Euler–Rayleigh sums for a finite-range well in four dimensions

(a) A particle in four dimensions has H = p² − λv, with ħ = 1, v = 1 for r < 1 and v = 0 beyond. Enclose the coupling λ₁ above which it has a negative level. Also bound the next such coupling λ₂ with the same symmetry.
(b) Enclose the coupling λ₁ above which it has a negative level with angular momentum ℓ = 1. The rest is as in (a).
(c) Enclose the coupling λ₁ above which it has a negative level with angular momentum ℓ = 3. The rest is as in (a).

Bounds are rounded outwards (lower ones down, upper ones up). Gaps and percentages come from the rounded numbers as printed.

(a) The lowest state f is radial. Here ∇²f = f″ + 3f′/r, with weight r³. At zero energy f ∝ 1/r² outside, so f′(1) = −2f(1). The regular solution of −∇²f = λvf is Σ(−λ)ᵏfₖ, with f₀ = 1, and each rⁿ in vfₖ puts rⁿ⁺²/((n + 2)(n + 4)) into fₖ₊₁. With cₖ = fₖ(1) + fₖ′(1)/2, Σ(−λ)ᵏcₖ is entire of order ½ and equals Π(1 − λ/λⱼ). Newton's identities give sₖ = Σλⱼ⁻ᵏ, and sₖ^(−1/k) < λ₁ < sₖ₋₁/sₖ.

Order 1:
  f₁ = r²/8
  c₁ = 1/4
  s₁ = c₁ = 1/4
so λ₁ ≥ 4.

Order 2:
  f₂ = r⁴/192
  c₂ = 1/64
  s₂ = c₁s₁ − 2c₂ = 1/16 − 1/32 = 1/32
so λ₁ ≥ 5.65 and λ₁ ≤ 8.

Order 3:
  f₃ = r⁶/9216
  c₃ = 1/2304
  s₃ = c₁s₂ − c₂s₁ + 3c₃ = 1/128 − 1/256 + 1/768 = 1/192
so λ₁ ≥ 5.768 and λ₁ ≤ 6.

Order 4:
  f₄ = r⁸/737280
  c₄ = 1/147456
  s₄ = c₁s₃ − c₂s₂ + c₃s₁ − 4c₄ = 1/768 − 1/2048 + 1/9216 − 1/36864 = 11/12288
so λ₁ ≥ 5.7812 and λ₁ ≤ 5.8182.

Order 5:
  f₅ = r¹⁰/88473600
  c₅ = 1/14745600
  s₅ = c₁s₄ − c₂s₃ + c₃s₂ − c₄s₁ + 5c₅ = 11/49152 − 1/12288 + 1/73728 − 1/589824 + 1/2949120 = 19/122880
so λ₁ ≥ 5.78289 and λ₁ ≤ 5.78948.

So 5.78289 ≤ λ₁ ≤ 5.78948, a gap of 0.11% of λ₁ itself. Numerically (uncertified) λ₁ ≈ 5.783186. On the same scale the lower bounds 4.00000, 5.65000, 5.76800, 5.78120 and 5.78289 miss it by 31%, 2.3%, 0.26%, 0.034% and 0.0051%, and the upper bounds 8.00000, 6.00000, 5.81820 and 5.78948 by 38%, 3.7%, 0.61% and 0.11%.

Removing the first term from s₂, which works best, gives λ₂ ≥ (1/32 − 1/5.78948²)^(−1/2) ≥ 26.5, against about 30.5 (uncertified).

(b) Writing ψ = rYf(r), with Y a spherical harmonic, makes f a radial function in 6 dimensions, with ∇²f = f″ + 5f′/r and weight r⁵. At zero energy f ∝ 1/r⁴ outside, so f′(1) = −4f(1). The regular solution of −∇²f = λvf is Σ(−λ)ᵏfₖ, with f₀ = 1, and each rⁿ in vfₖ puts rⁿ⁺²/((n + 2)(n + 6)) into fₖ₊₁. With cₖ = fₖ(1) + fₖ′(1)/4, Σ(−λ)ᵏcₖ is entire of order ½ and equals Π(1 − λ/λⱼ).

Order 1:
  f₁ = r²/12
  c₁ = 1/8
  s₁ = c₁ = 1/8
so λ₁ ≥ 8.

Order 2:
  f₂ = r⁴/384
  c₂ = 1/192
  s₂ = c₁s₁ − 2c₂ = 1/64 − 1/96 = 1/192
so λ₁ ≥ 13.85 and λ₁ ≤ 24.

Order 3:
  f₃ = r⁶/23040
  c₃ = 1/9216
  s₃ = c₁s₂ − c₂s₁ + 3c₃ = 1/1536 − 1/1536 + 1/3072 = 1/3072
so λ₁ ≥ 14.53 and λ₁ ≤ 16.

Order 4:
  f₄ = r⁸/2211840
  c₄ = 1/737280
  s₄ = c₁s₃ − c₂s₂ + c₃s₁ − 4c₄ = 1/24576 − 1/36864 + 1/73728 − 1/184320 = 1/46080
so λ₁ ≥ 14.651 and λ₁ ≤ 15.

Order 5:
  f₅ = r¹⁰/309657600
  c₅ = 1/88473600
  s₅ = c₁s₄ − c₂s₃ + c₃s₂ − c₄s₁ + 5c₅ = 1/368640 − 1/589824 + 1/1769472 − 1/5898240 + 1/17694720 = 13/8847360
so λ₁ ≥ 14.6748 and λ₁ ≤ 14.7693.

So 14.6748 ≤ λ₁ ≤ 14.7693, a gap of 0.64% of λ₁ itself. Numerically (uncertified) λ₁ ≈ 14.68197. On the same scale the lower bounds 8.0000, 13.8500, 14.5300, 14.6510 and 14.6748 miss it by 46%, 5.7%, 1.0%, 0.21% and 0.049%, and the upper bounds 24.0000, 16.0000, 15.0000 and 14.7693 by 63%, 9.0%, 2.2% and 0.59%.

Removing the first term from s₃, which works best, gives λ₂ ≥ (1/3072 − 1/14.7693³)^(−1/3) ≥ 40.4, against about 49.2 (uncertified).

(c) Writing ψ = r³Yf(r), with Y a spherical harmonic, makes f a radial function in 10 dimensions, with ∇²f = f″ + 9f′/r and weight r⁹. At zero energy f ∝ 1/r⁸ outside, so f′(1) = −8f(1). The regular solution of −∇²f = λvf is Σ(−λ)ᵏfₖ, with f₀ = 1, and each rⁿ in vfₖ puts rⁿ⁺²/((n + 2)(n + 10)) into fₖ₊₁. With cₖ = fₖ(1) + fₖ′(1)/8, Σ(−λ)ᵏcₖ is entire of order ½ and equals Π(1 − λ/λⱼ).

Order 1:
  f₁ = r²/20
  c₁ = 1/16
  s₁ = c₁ = 1/16
so λ₁ ≥ 16.

Order 2:
  f₂ = r⁴/960
  c₂ = 1/640
  s₂ = c₁s₁ − 2c₂ = 1/256 − 1/320 = 1/1280
so λ₁ ≥ 35.7 and λ₁ ≤ 80.

Order 3:
  f₃ = r⁶/80640
  c₃ = 1/46080
  s₃ = c₁s₂ − c₂s₁ + 3c₃ = 1/20480 − 1/10240 + 1/15360 = 1/61440
so λ₁ ≥ 39.4 and λ₁ ≤ 48.

Order 4:
  f₄ = r⁸/10321920
  c₄ = 1/5160960
  s₄ = c₁s₃ − c₂s₂ + c₃s₁ − 4c₄ = 1/983040 − 1/819200 + 1/737280 − 1/1290240 = 13/34406400
so λ₁ ≥ 40.33 and λ₁ ≤ 43.08.

Order 5:
  f₅ = r¹⁰/1857945600
  c₅ = 1/825753600
  s₅ = c₁s₄ − c₂s₃ + c₃s₂ − c₄s₁ + 5c₅ = 13/550502400 − 1/39321600 + 1/58982400 − 1/82575360 + 1/165150720 = 1/110100480
so λ₁ ≥ 40.58 and λ₁ ≤ 41.6.

So 40.58 ≤ λ₁ ≤ 41.60, a gap of 2.5% of λ₁ itself. Numerically (uncertified) λ₁ ≈ 40.706. On the same scale the lower bounds 16.00, 35.70, 39.40, 40.33 and 40.58 miss it by 61%, 12%, 3.2%, 0.92% and 0.31%, and the upper bounds 80.00, 48.00, 43.08 and 41.60 by 97%, 18%, 5.8% and 2.2%.

Removing the first term from s₃, which works best, gives λ₂ ≥ (1/61440 − 1/41.6³)^(−1/3) ≥ 74.8, against about 95.3 (uncertified).